Lehmann's bounds on two ¹Σg⁺ levels of N₂¹²⁺ at R = 0.3 bohr

Two electrons move in the continuum around fixed nuclei: N(1) and N(2) are a distance R apart, where R = 0.3. In atomic units Ĥ = h₁ + h₂ + 1/r₁₂, with h = −∇²/2 − 7/r_N(1) − 7/r_N(2). Energies omit the nuclear repulsion, 49/0.3 ≈ 163.333. The point group is D∞h, of whose rotations about the z axis only multiples of 45° are used to sort the states. In the sector ¹Σg⁺ (totally symmetric), the levels are E₀ ≤ E₁ ≤ …, with each multiplet counted once. Enclose the lowest few together.

Energy bounds are rounded outwards (lower ones and ρ down, upper ones up), and certified gaps are rounded up. The height above E₀ and its percentage come from the printed bounds.

The states of h below −8 are counted by the eigenvalues above 1 of its Birman–Schwinger kernel. Expanding that in 1300 Sturmians, with a bound on the rest, shows that eigenvalue number 15 is at most 0.92, so there are only 14: 4×σg + 2×σu + 2×πu + πg + δg. Gaussian orbitals |i⟩ approximate those, and σu + πg + 2×σg + πu more, marked °, allow for correlation. Bounds on their residuals prove h ≥ Σ eᵢ|i⟩⟨i| − 8(1 − P), where P projects on all 21. These are the main ones used below, with their radius about the centre of charge and their e:

orbital | √⟨r²⟩ | e
1σg | 0.227 | −52.840
1σu | 0.314 | −33.026
2σg | 0.647 | −17.442
3σg | 0.74 | −11.634
4σg | 1.3 | −8.623
5σg° | 0.51 | −2.478
6σg° | 0.69 | 0.613

Without repulsion a configuration has its bare energy, the sum of its e. A state with an electron outside P is only known to lie above −52.840 − 8 = −60.840, a ceiling on every bound from these orbitals. Bazley's projection restores part of the repulsion: by Cauchy–Schwarz, 1/r₁₂ is at least the operator that is (Q r₁₂ Q)⁻¹ on a set Q of configurations and 0 elsewhere, so that replacement lowers every level.

Alone in Q, a configuration is lifted by 1/⟨r₁₂⟩, which is less than its true ⟨1/r₁₂⟩, while the others stay at their bare energies. The lowest few are:

sector | configuration | bare | ⟨r₁₂⟩ | bare + 1/⟨r₁₂⟩ | ⟨1/r₁₂⟩
¹Σg⁺ | (1σg)² | −52.840 − 52.840 = −105.680 | 0.2913 | −102.25 | 4.52
¹Σg⁺ | 1σg 2σg | −52.840 − 17.442 = −70.282 | 0.6327 | −68.70 | 2.16
¹Σg⁺ | (1σu)² | −33.026 − 33.026 = −66.052 | 0.3972 | −63.53 | 3.58
¹Σg⁺ | 1σg 3σg | −52.840 − 11.634 = −64.474 | 0.7123 | −63.07 | 1.78
¹Σg⁺ | 1σg 4σg | −52.840 − 8.623 = −61.463 | 1.235 | −60.65 | 1.11
¹Σg⁺ | 1σg 5σg° | −52.840 − 2.478 = −55.318 | 0.4464 | −53.08 | 3.92
¹Σg⁺ | 1σg 6σg° | −52.840 + 0.613 = −52.227 | 0.5620 | −50.45 | 3.57

That projection supplies a ρ ≤ Eₙ. Take the lowest n Ritz functions ψ of K correlated Gaussians, with upper bounds λ and residuals r = (Ĥ − λ)ψ. If their matrix of (Ĥ − x)(Ĥ − ρ) has k negative eigenvalues, then at least k levels lie between x and ρ, so Eₙ₋ₖ > x. That is Lehmann's bound. Even with half its kinetic energy, h is certified to stay above −78. So with T the electrons' kinetic energy and any s > 0, Ĥ + c ≥ (T + s)/2 for c = 156 + s/2. Dividing the product by Ĥ + c gives a weighted bound, in which (ρ + c)μ takes the place of ‖r‖² when x is near λ, for a certified μ ≥ 2⟨r|(T + s)⁻¹|r⟩. For comparison, "one by one" estimates the gap from applying that to single functions from the top down, each taking as its ρ the better of the result for the level above and Bazley's bound on it.

¹Σg⁺ has 6·7/2 (σg⊗σg) + 3·4/2 (σu⊗σu) + 3·4/2 (πu⊗πu) + 2·3/2 (πg⊗πg) + 1·2/2 (δg⊗δg) = 37 configurations. With Q made from the lowest orbitals:

orbitals | size of Q | E₀ ≥ | E₁ ≥ | E₂ ≥
1 | 1 | −102.247 | −70.282 | −66.052
2 | 2 | −102.115 | −70.282 | −64.474
4 | 3 | −102.086 | −70.282 | −64.474
5 | 5 | −102.000 | −68.625 | −64.474
7 | 10 | −101.979 | −68.606 | −63.385
14 | 18 | −101.946 | −68.535 | −63.380
17 | 23 | −101.882 | −68.512 | −63.222
21 | 37 | −101.586 | −68.293 | −63.171

Take n = 2, ρ = −63.18, s = 50 and c = 181. In brackets is each Ritz value's gap to its weighted lower bound, with both rounded outwards:

K | λ₀ | λ₁ | seconds
8 | −101.062 (1.364) | −67.980 (9.395) | 0.2
16 | −101.231 (0.265) | −68.157 (1.397) | 0.5
32 | −101.262 (0.034) | −68.184 (0.335) | 1.3
64 | −101.2660 (0.0026) | −68.190 (0.026) | 4.3
128 | −101.26628 (0.00021) | −68.1909 (0.0017) | 14
256 | −101.266304 (0.000023) | −68.19095 (0.00030) | 57

At K = 256, the certified gaps compare with the estimates from the matrix's diagonal alone:

level | ‖r‖²/(ρ − λ) | unweighted gap | μ(ρ + c)/(ρ − λ) | weighted gap | one by one
E₀ | 13.6/38.086304 ≈ 0.36 | 0.36 | 7.18×10⁻⁶·117.82/38.086304 ≈ 2.2×10⁻⁵ | 0.000023 | 2.4×10⁻⁵
E₁ | 15.0/5.01095 ≈ 3.0 | 3.0 | 1.21×10⁻⁵·117.82/5.01095 ≈ 0.00028 | 0.00030 | 0.00028

level | leading configurations (uncertified) | best enclosure | height above E₀
E₀ | (1σg)² over 99% | [−101.266327, −101.266304] | —
E₁ | 1σg 2σg 99% | [−68.19125, −68.19095] | [33.075054, 33.075377] (±0.00049%)